Is there a bond in the 3dδg state of an electron and the charges 1.3 and 1.3?

An electron in ℝ³ has H = −½Δ − 1.3/r_A − 1.3/r_B in atomic units, with A and B fixed R apart. In ξ = (r_A+r_B)/R and η = (r_B−r_A)/R, the level that becomes 3d in the united atom, 3dδg, has axial angular momentum m = 2, no node in ξ and no node in η. With its energy E(R), does W = E + 1.69/R have a well, or dip under its limit at infinite R?

Bounds are rounded outwards (lower ones down, upper ones up), with R²E rounded down and distances after "good to" up. The percentage and the limit on t come from the printed numbers, and are rounded down.

At large R, 3dδg becomes the symmetric pair of n = 3 parabolic states with n₁ = 0, n₂ = 0, at −169/1800. There W ≈ −0.09389 + 39/(100R) + 360/(13R³) (uncertified), which repels at long range through the charges 1.3 and 0.3 of the fragments.

With E = −2p²/R², 2r_Ar_B(H−E) is the sum of X = −∂(ξ²−1)∂ + 4/(ξ²−1) + p²(ξ²−1) − 2.6Rξ on ξ > 1 and Y = −∂(1−η²)∂ + 4/(1−η²) + p²(1−η²) on |η| < 1. X's lowest eigenvalue α and Y's lowest β grow with p and cancel at the level, so 3dδg lies above a trial energy exactly when α + β > 0 there. On Laguerre and Legendre series, X and Y are diagonal plus a sum of squares. Dropping the squares beyond a cut gives exact floors under α and β, and zeroing the coefficients beyond it gives ceilings. At R = 13.4, cuts at N Laguerre and L Legendre terms of the right parity give:
N | L | W ≥ | W ≤ | above −169/1800?
2 | 2 | −0.0856 | −0.0669 | yes
2 | 3 | −0.0677 | −0.0671 | yes
3 | 3 | −0.0674 | −0.0672 | yes

By the virial theorem the product RE falls as R grows, with slope −⟨−½Δ⟩. So a floor under E at R keeps W ≥ −169/1800 inwards as far as (RE + 1.69)/(−169/1800). From R = 50:
E(50) ≥ −0.1198, so RW ≥ 50×(−0.1198) + 1.69 = −4.3, good to 45.8.
E(45.8) ≥ −0.1221, so RW ≥ 45.8×(−0.1221) + 1.69 = −3.90218, good to 41.6.
E(41.6) ≥ −0.1249, so RW ≥ 41.6×(−0.1249) + 1.69 = −3.50584, good to 37.4.
E(37.4) ≥ −0.129, so RW ≥ 37.4×(−0.129) + 1.69 = −3.1346, good to 33.4.
E(33.4) ≥ −0.133, so RW ≥ 33.4×(−0.133) + 1.69 = −2.7522, good to 29.4.
E(29.4) ≥ −0.138, so RW ≥ 29.4×(−0.138) + 1.69 = −2.3672, good to 25.3.
E(25.3) ≥ −0.145, so RW ≥ 25.3×(−0.145) + 1.69 = −1.9785, good to 21.1.
E(21.1) ≥ −0.156, so RW ≥ 21.1×(−0.156) + 1.69 = −1.6016, good to 17.1.
E(17.1) ≥ −0.172, so RW ≥ 17.1×(−0.172) + 1.69 = −1.2512, good to 13.4.
E(13.4) ≥ −0.194, so RW ≥ 13.4×(−0.194) + 1.69 = −0.9096, good to 9.7.
E(9.7) ≥ −0.226, so RW ≥ 9.7×(−0.226) + 1.69 = −0.5022, good to 5.4.
E(5.4) ≥ −0.285, so RW ≥ 5.4×(−0.285) + 1.69 = 0.151, which isn't negative.
These 12 steps (60 ms) prove W ≥ −169/1800 for all R ≤ 50. They exclude neither a well above −169/1800 nor one beyond 50. The 0.39/R alone would allow steps of 0.39/(169/1800) ≈ 4.15; the first is 4.2, and the shortest but the last 3.7.

As the lowest level of its symmetry, 3dδg also has a concave R²E, since in lengths scaled by R it is the minimum of expectation values that are linear in R. So its chords are floors, and 5 of them (with coefficients shown rounded) do the same work:
0 to 5: R²E from 0 to −7.28, so W ≥ 0.234/R ≥ 0.04680
5 to 10: R²E from −7.28 to −22.25, so W ≥ 7.69/R² − 1.304/R ≥ −0.05350
10 to 20: R²E from −22.25 to −63.79, so W ≥ 19.29/R² − 2.464/R ≥ −0.07869
20 to 30: R²E from −63.79 to −123.1, so W ≥ 54.83/R² − 4.241/R ≥ −0.08201
30 to 50: R²E from −123.1 to −299.33, so W ≥ 141.245/R² − 7.1215/R ≥ −0.08977

At R = 13.4, E ≤ −0.19337 lies at least 0.0994 under −169/1800, which is at least 78.8% of the repulsion 1.69/13.4. Multiplying both charges by t and dividing R by t multiplies E by t² and the repulsion by t³, so 3dδg would dip under its limit for t < 0.788.